A wire with seven sharp bends

A hard-walled strip of width 1 has mitred corners. Its centre line comes from infinity, turns 135° left at A, runs 2, turns 45° left at B, runs 1.5, turns 45° right at C, runs 1, turns 45° right at D, runs 3, turns 90° right at E, runs 1.5, turns 90° left at F, runs 3, turns 45° left at G, and goes on for ever. Bound the eigenvalues λₙ of −∇² below the continuum's edge π².

Bounds are rounded outwards (lower ones down, upper ones up), and the sector's radius is rounded down. Gaps and binding energies come from the printed numbers.

A 45° sector of radius 2.613 fits into the outer corner at A, out to the inner corner. The first zero of J₄ is below 7.589, so λ₁ ≤ (7.589/2.613)² ≤ 8.436, which is already below the edge.

Let the two leads start 1/4 beyond the first and last inner corners. Cut each lead off. A hard wall at the cut raises the levels. A Robin wall with the coefficient κ = √(t − ε), where t is that lead's threshold, can only lower any level that lies below the energy ε. With ε at the edge, finite elements (Lehmann–Goerisch from below, Ritz from above) bracket the count:

lead kept, in widths | Robin levels ≥ | hard levels ≤ | count | time
0 | 6.661, 8.734, 9.701, 9.831, 10.30 | 7.355, 8.741, 9.764, 10.14 | 3 to 4 | 0.8 s
1/2 | 6.908, 8.736, 9.719, 9.838, 10.26 | 7.034, 8.740, 9.757, 10.09 | 3 to 4 | 0.8 s
3/2 | 6.964, 8.736, 9.731, 9.845, 10.20 | 6.973, 8.739, 9.751, 10.01 | 3 to 4 | 0.9 s

Putting ε at each level gives the lower bounds below, and trial tails that decay at the rate κ give the upper ones. Binding is the edge minus the upper bound.

n | κ | lower | upper | binding/edge | gap/binding
1 | 1.702 | 6.9677 | 6.9694 | 29.4% | 0.059%
2 | 1.063 | 8.73761 | 8.73819 | 11.5% | 0.051%
3 | 0.3569 | 9.74206 | 9.74213 | 1.29% | 0.055%
4 | 0.0816 | 9.862856 | 9.862925 | 0.068% | 1.0%

So exactly four levels lie below the edge, and the hard walls miss one. By the same method, a lone bend has its lowest level in [9.8208, 9.8210] at 45°, [9.1690, 9.1702] at 90° and [6.9769, 6.9784] at 135°. So by the upper bounds λ₁ binds 1.00 times as strongly as the sharpest bend alone. The table gives the trial probabilities (uncertified).

n | AB | BC | CD | DE | EF | FG | both ends | sum as rounded
1 | 49.7% | 0.7% | <0.1% | <0.1% | <0.1% | <0.1% | 49.6% | 100.0%
2 | <0.1% | <0.1% | 0.1% | 25.0% | 49.9% | 24.9% | 0.1% | 100.0%
3 | 2.4% | 19.8% | 23.1% | 31.5% | 2.4% | 14.0% | 6.9% | 100.1%
4 | 0.7% | 5.2% | 4.6% | 3.2% | 0.9% | 11.3% | 74.1% | 100.0%